Certified bond orders and charges of divinyl ketone in the Hubbard model

The molecule is C₅H₆O, with the SMILES C=CC(=O)C=C. Its six heavy atoms, numbered in that order, have one π orbital each, and the five bonds are 1–2–3–4, 5–6 and 3–5. The Hamiltonian is H = −t Σ hᵢⱼ + Σ εᵢnᵢ + U Σ nᵢ↑nᵢ↓, where hᵢⱼ = Σσ (c†ᵢσ cⱼσ + h.c.) hops along a bond. Here t = 1 and U = 4, so energies are in units of t. The site energy εᵢ is −1 on oxygen 4, and 0 elsewhere.

Consider the lowest state of this finite lattice model with six π electrons and total spin S = Sᶻ = 0, or the equal mixture if there are several. We bound its expectation values of 10 local operators X, such as h₁₂, n₄, n₁↑n₁↓ and S₁·S₂. A bond's order is ⟨hᵢⱼ⟩/2.

Bounds are rounded outwards (lower ones down, upper ones up). Ratios and percentages come from the printed numbers.

The Hückel levels are −2.115, −1 (twice), 0.254, 1 and 1.861, so six free electrons close a shell below a gap of 1.254. A Lanczos vector of spin 0 over 400 determinants shows that the lowest singlet has ⟨H⟩ ≤ −4.1066, against −3.3679 for the best determinant found, a correlation energy of 0.7387. So that singlet's ⟨X⟩ lies between the least and greatest values over all moments that obey its ceiling on ⟨H⟩, make ⟨A†B⟩ a positive semidefinite matrix, and have ⟨A†Z⟩ = 0 for Z = Σnᵢ − 6 and the total Sᶻ and S⁺. They are also invariant under spin rotations and the symmetry (1↔6, 2↔5). A and B run over 1, cᵢσ, nᵢ, nᵢ↑nᵢ↓, cᵢ↑cᵢ↓ and the spins Sᵢ and the families below, together with adjoints, spin-rotated images and i ↔ j.

level | added | moments | ⟨H⟩ ≥ | room under the ceiling | room/correlation energy | seconds for all X
1 | nᵢ↓cᵢ↑ on the 6 atoms | 94 | −4.4531 | 0.3465 | 47% | 1.7
2 | Sᶻᵢcⱼ↑ + S⁻ᵢcⱼ↓ on the 5 bonds; Sᶻᵢcₖ↑ + S⁻ᵢcₖ↓ on the 5 pairs i, k two bonds apart | 238 | −4.1384 | 0.0318 | 4.3% | 4.6
3 | nᵢcⱼ↑ on the 5 bonds; c†ⱼ↓cᵢ↑cᵢ↓ on the 5 bonds; c†c and cc on all 15 pairs (the D, Q and G conditions); the spin-½ parts of c†cc, one factor per atom, on the 5 connected triples | 821 | −4.1114 | 0.0048 | 0.65% | 81
4 | stationarity conditions, ⟨[H, A†B]⟩ = 0, true of any eigenstate, for A and B of the form cᵢ↑ or nᵢ↓cᵢ↑ | 821 | −4.1108 | 0.0042 | 0.57% | 80

Each end of each interval on ⟨X⟩ has its own verified certificate.

X | free electrons | level 1 | level 2 | level 3 | level 4 | symmetry-averaged trial state
h₁₂ | 1.759 | [0.69, 1.69] | [1.15, 1.47] | [1.262, 1.384] | [1.306, 1.339] | 1.328
h₂₃ | 0.898 | [0.35, 1.22] | [0.53, 0.86] | [0.598, 0.724] | [0.634, 0.685] | 0.652
h₃₄ | 1.323 | [0.31, 1.72] | [0.99, 1.45] | [1.165, 1.342] | [1.222, 1.284] | 1.264
h₁₂ − h₂₃ | 0.861 | [−0.37, 1.18] | [0.35, 0.88] | [0.561, 0.763] | [0.621, 0.704] | 0.676
n₃ | 0.737 | [0.68, 1.25] | [0.874, 1.033] | [0.9209, 0.9811] | [0.9486, 0.9538] | 0.9507
n₄ | 1.593 | [0.85, 1.34] | [1.008, 1.168] | [1.0487, 1.1078] | [1.0728, 1.0821] | 1.0780
n₁↑n₁↓ | 0.164 | [0.004, 0.183] | [0.043, 0.104] | [0.0598, 0.0829] | [0.0696, 0.0719] | 0.0710
n₄↑n₄↓ | 0.635 | [0.00, 0.36] | [0.066, 0.199] | [0.0977, 0.1478] | [0.1161, 0.1266] | 0.1224
S₁·S₂ | −0.290 | [−0.71, 0.71] | [−0.596, −0.484] | [−0.5754, −0.5351] | [−0.5649, −0.5464] | −0.5586
S₂·S₃ | −0.076 | [−0.68, 0.68] | [−0.224, −0.074] | [−0.170, −0.111] | [−0.158, −0.124] | −0.135

Level 2 proves that bond 1–2 has a higher order than 2–3, that the interaction lowers ⟨n₁↑n₁↓⟩, that the interaction lowers ⟨S₁·S₂⟩ and that atom 4 has a negative π charge. Level 3 proves that atom 3 has a positive π charge. Subtracting level 4's intervals of h₁₂ and h₂₃ would give [0.621, 0.705], about the same as bounding the difference itself. Stationarity narrows the intervals by 42% for S₂·S₃ up to 91% for n₃.

A worse trial state raises the ceiling. At level 3 the interval for h₂₃ then grows like this:

ceiling raised by | room | interval | width/√room
0 | 0.0048 | [0.598, 0.724] | 1.8
0.005 | 0.0098 | [0.571, 0.750] | 1.8
0.01 | 0.0148 | [0.551, 0.771] | 1.8
0.07 | 0.0748 | [0.414, 0.902] | 1.8

From the first row to the third, the width goes as the room to the power 0.49, near the ½ expected if the least energy at fixed ⟨X⟩ is quadratic in ⟨X⟩.